Forces and potentials from energy bounds for ¹A₁ and ³A₁ in two electrons on charges 1, 3/2, 1, 1 and 1 (centred tetrahedron, R = 2 bohr)

Two electrons move in the continuum around fixed point charges: X(2), X(3), X(4) and X(5) form a regular tetrahedron, at a distance R from X(1) at its centre, where R = 2. In atomic units Ĥ = h₁ + h₂ + 1/r₁₂, with h = −∇²/2 − 1/r_X(1) − (3/2)/r_X(2) − 1/r_X(3) − 1/r_X(4) − 1/r_X(5). Energies omit the Coulomb energy among the centres, 3·1/2 + (3/2)/2 + 3·1/3.266 + 3·(3/2)/3.266 ≈ 4.546. The point group is C3v, with X(1) at (0, 0, 0.18), X(2) at (0, 0, −1.82) and X(3) at (1.89, 0, 0.85) and the others placed by symmetry. In each of the sectors ¹A₁ (totally symmetric) and ³A₁, the levels are E₀ ≤ E₁ ≤ …, with each multiplet counted once. What does an enclosure of E₀ prove about the exact state?

Bounds are rounded outwards (lower ones and ρ down, upper ones up), and the factor 2λ + 2c − s is rounded up. Relative widths come from the printed numbers.

Certified lower bounds on the levels of h include −2.7915 (1a₁), −2.3644 (2a₁), −1.6878 (3a₁) and −1.4469 (4a₁). Their sums bound the levels of Ĥ, as the repulsion is positive. Bazley's projection, 1/r₁₂ ≥ (Q r₁₂ Q)⁻¹ with Q spanned by the pairs of 29 orbitals, restores part of it:

sector | some low configurations without repulsion | Bazley's E₀ ≥ | Bazley's E₁ ≥
¹A₁ | (1a₁)² −5.5830, 1a₁ 2a₁ −5.1559, (2a₁)² −4.7288 | −4.9982 | −4.5170
³A₁ | 1a₁ 2a₁ −5.1559, 1a₁ 3a₁ −4.4793, 1a₁ 4a₁ −4.2384 | −4.7470 | −4.0984

A normalized ψ of K correlated Gaussians has λ = ⟨Ĥ⟩ and r = (Ĥ − λ)ψ. Even with half its kinetic energy, h is certified to stay above −4.5. So with T the electrons' kinetic energy and any s > 0, Ĥ + c ≥ (T + s)/2 for c = 9 + s/2. Given ρ ≤ E₁ and μ ≥ ⟨r|(Ĥ + c)⁻¹|r⟩, the weighted Temple inequality bounds λ − E₀ by ε = μ(ρ + c)/(ρ − λ). Where Bazley's bound on E₀ is closer, ε is the distance to that. The part χ of ψ orthogonal to the exact state lies above ρ and has ⟨χ|Ĥ − E₀|χ⟩ ≤ ε, so ‖χ‖² ≤ b = ε/(ρ − λ) and ⟨χ|T|χ⟩ ≤ τ = 2ε + (2λ + 2c − s)b. By hydrogen's inequality ⟨χ|1/r|χ⟩ ≤ ‖χ‖‖∇χ‖, its 1/r₁₂ is at most √(bτ), and its Σ1/r over both electrons twice that. For an operator A ≥ 0, √⟨A⟩ obeys the triangle inequality, so the exact mean lies between the two values (√⟨ψ|A|ψ⟩ ± √⟨χ|A|χ⟩)², once the larger is divided by 1 − b. Each step is rounded outwards, with μ covering the rounding of λ, and each ± has one more unit in its last digit for the rounding of the root before it.

¹A₁ has ρ = −4.517, s = 2 and c = 10. Some smaller bases give:

K | λ | μ | ε | b | τ | √(T in ψ) ± √τ | exact T
32 | −4.9720 | 0.00241 | 0.0262 | 0.0576 | 0.517 | 1.200 ± 0.721 | [0.2, 4.0]
64 | −4.97297 | 0.000329 | 0.00396 | 0.00869 | 0.0780 | 1.200 ± 0.281 | [0.8, 2.3]
128 | −4.973093 | 3.31×10⁻⁵ | 0.000398 | 0.000873 | 0.00784 | 1.2006 ± 0.0887 | [1.23, 1.67]

At K = 256 (160 s), λ = −4.9731050 and μ = 4.30×10⁻⁶. Rounding up, ε = 0.0000517, b = 0.0000517/0.4561050 = 0.000114, τ = 2·0.0000517 + 8.06·0.000114 = 0.00103 and √(bτ) = 0.000343.

A | mean in ψ | its root ± √(bound in χ) | exact mean | relative width
T | 1.44136 | 1.2006 ± 0.0322 | [1.36, 1.52] | 11%
1/r₁₂ | 0.53049 | 0.7283 ± 0.0187 | [0.503, 0.559] | 11%
Σ1/r_X(1) | 1.76286 | 1.3277 ± 0.0263 | [1.69, 1.84] | 8.5%
Σ1/r_X(2) | 1.66120 | 1.2889 ± 0.0263 | [1.59, 1.73] | 8.4%
Σ1/r_X(3) | 0.89676 | 0.9470 ± 0.0263 | [0.847, 0.948] | 11%

³A₁ has ρ = −4.099, s = 2 and c = 10. Some smaller bases give:

K | λ | μ | ε | b | τ | √(T in ψ) ± √τ | exact T
16 | −4.7321 | 0.00810 | 0.0149 | 0.0236 | 0.232 | 1.393 ± 0.483 | [0.8, 3.7]
32 | −4.7351 | 0.00143 | 0.0119 | 0.0188 | 0.185 | 1.395 ± 0.432 | [0.9, 3.5]
64 | −4.73570 | 0.000189 | 0.00176 | 0.00277 | 0.0272 | 1.395 ± 0.166 | [1.51, 2.45]

At K = 128 (41 s), λ = −4.735770 and μ = 2.55×10⁻⁵. Rounding up, ε = 0.000237, b = 0.000237/0.636770 = 0.000373, τ = 2·0.000237 + 8.53·0.000373 = 0.00366 and √(bτ) = 0.00117.

A | mean in ψ | its root ± √(bound in χ) | exact mean | relative width
T | 1.94507 | 1.3947 ± 0.0606 | [1.77, 2.12] | 18%
1/r₁₂ | 0.40137 | 0.6335 ± 0.0344 | [0.358, 0.447] | 22%
Σ1/r_X(1) | 1.56684 | 1.2517 ± 0.0485 | [1.44, 1.70] | 17%
Σ1/r_X(2) | 1.93573 | 1.3913 ± 0.0485 | [1.80, 2.08] | 14%
Σ1/r_X(3) | 0.87059 | 0.9331 ± 0.0485 | [0.78, 0.97] | 22%

The total energy E is E₀ ∈ [λ − ε, λ] plus the centres' own [4.5463, 4.5464]. The virial theorem gives the force on a uniform stretch, −R dE/dR = E + ⟨T⟩:

state | E | E + ⟨T⟩ | dE/dR | the frame tends to
¹A₁ | [−0.4269, −0.4267] | [0.9331, 1.0933] | [−0.547, −0.466] | expand
³A₁ | [−0.1898, −0.1893] | [1.5802, 1.9307] | [−0.97, −0.79] | expand

The exact means are ordered (with overlapping ones in braces) as follows.
T: ¹A₁ < ³A₁
1/r₁₂: ³A₁ < ¹A₁
Σ1/r_X(1): {³A₁, ¹A₁}
Σ1/r_X(2): ¹A₁ < ³A₁
Σ1/r_X(3): {³A₁, ¹A₁}